A moment bootstrap for the spinless t–V model on the square lattice with diagonal bonds at n = 1/2

Spinless fermions move on an infinite two-dimensional lattice. The bond vectors, in the lattice basis, are of two types:
  α (sides): (1,0), (0,1), with t = 1, V = 3
  β (diagonals): (1,1), (1,−1), with t = 0.5, V = 1.5
Each site has eight bonds.

  H = Σ_bonds [−t T_ij + V q_i q_j],

with T_ij = c†_i c_j + h.c. and q_i = n_i − ½. There are n = 1/2 fermions per site, and e is the ground-state energy per site. Which families of operators raise the lower bound on e most?

Bounds on e are rounded outwards (lower ones down, upper ones up), and a tiny safety margin can shift even round values. Gaps and percentages come from the rounded bounds.

For any operators O_a, the matrix ⟨O_a† O_b⟩ is positive semidefinite. The expectation values (moments) of a ground state averaged over the symmetries of H obey this. So the least energy of all symmetric moments that do, and that have the given density, is a lower bound, which a sum of squares certifies. Sites are named by position, so 10 is the site at (1,0). The equation of motion
  [c(11), H] = −0.5 [c(00) + c(02) + c(20) + c(22)] − [c(01) + c(10) + c(12) + c(21)] + 1.5 [q(00) + q(02) + q(20) + q(22)] c(11) + 3 [q(01) + q(10) + q(12) + q(21)] c(11)
suggests which O to try.

Positive density matrices on single bonds, kept throughout, give e ≥ −5.2501. At that optimum the amplitudes g = ⟨c†_i c_j⟩ around a site have Σg² = 8 × 0.500² ≈ 2.000, above Pauli's limit ⟨n⟩(1 − ⟨n⟩) = 0.500 × 0.500 ≈ 0.250. Operators are taken from windows: those of radius 0 to 2, counted in bonds, around the sites 00 01 02 10 11 12 hold 6, 20 and 42 sites. Taking as O every c_i and c†_i in the largest window gives −3.1355. With windows of radius 0, 1 and 2 this bound is −3.2501, −3.1574 and −3.1355.

Upper bounds come from trial states. Uncorrelated sites, filled at random, have energy 0. A Hartree–Fock state in a doubled cell (densities that differ by up to 0.68 on equivalent sites) gives e ≤ −1.1898. Separate strips holding 17/20 of the bonds, in matrix-product states of bond dimension 50, give e ≤ −1.1676. A gap is the distance from a lower bound to −1.1898, relative to the energy 1.1898 gained over the uncorrelated sites.

Each round now tries every remaining family and keeps the best. One-site operators fill the window of radius 2, and the others that of radius 1, which has 55 bonds. Here a pair i, j is a bond; a triple i, j, k is any three connected sites; l is two bonds from i. Adjoints are included. The 7-site ρ is the density matrix of the sites 01 02 10 11 12 20 21. A ground state also has ⟨[H, O]⟩ = 0, which is tried for number-conserving O of low degree whose equation needs no new moments. Trials above a size limit were skipped. Each entry is the rise of the rounded lower bound, in percent of the distance 1.9457 from −3.1355 to the upper bound, and 0 stands for anything under 0.05.
family | new moments at first | round 1 | round 2 | round 3
{n_i, c†_i c_j} | 213 | 89.7 | 1.0 | 0.4
c_i c_j | 72 | 45.5 | 0 | 0
q_i c_j | 339 | 91.3 | kept | kept
c_i c_j c_k | 1070 | 77.1 | 0 | not tried
c†_i c_l | 269 | 0 | 0 | 0
c_i c_l | 153 | 0 | 0 | 0
7-site ρ | 464 | 88.4 | 1.3 | kept
⟨[H, O]⟩ = 0 | 0 | no equations | no equations | 0
Most of what {n_i, c†_i c_j} offered in round 1 is also supplied by q_i c_j. Most of what 7-site ρ offered in round 1 is also supplied by q_i c_j.

In the ladder each row adds to those above it. The last columns are some uncertified means at one optimum. Sums and limits use their unrounded values.
added | moments | largest matrix | seconds for this solve alone | lower bound | gap | T_ij on α | q_i q_j on α | T_ij on β | q_i q_j on β | Σg² | Pauli's limit
bonds only | 5 | 2 | <0.1 | −5.2501 | 341% | 1.000 | −0.250 | 1.000 | −0.250 | 2.000 | 0.250
c_i | 29 | 42 | <0.1 | −3.1355 | 164% | 0.392 | −0.250 | 0.101 | −0.250 | 0.164 | 0.250
q_i c_j | 368 | 152 | 2 | −1.3592 | 14% | 0.365 | −0.093 | 0.061 | −0.004 | 0.137 | 0.250
7-site ρ | 772 | 152 | 2 | −1.3341 | 12% | 0.358 | −0.092 | 0.066 | −0.00004 | 0.132 | 0.250
{n_i, c†_i c_j} | 949 | 153 | 3 | −1.3262 | 11% | 0.356 | −0.094 | 0.072 | 0.007 | 0.132 | 0.250

From the bound −1.3262 after round 3, leaving out c_i costs 0.0356; q_i c_j costs 0.0355; 7-site ρ costs 0.0130; {n_i, c†_i c_j} costs 0.0079.

The gap 0.1364 of the best bound splits among the terms of H by the difference of their uncertified means:
term | coefficient per site | mean in the bound | in the best trial state | part of the gap
T_ij on α bonds | −2 | 0.3561 | 0.3340 | 0.044
q_i q_j on α bonds | 6 | −0.0938 | −0.1428 | −0.294
T_ij on β bonds | −1 | 0.0723 | 0.0000 | 0.072
q_i q_j on β bonds | 3 | 0.0071 | 0.1118 | 0.314

Result: −1.3262 ≤ e ≤ −1.1898, a gap of 11%.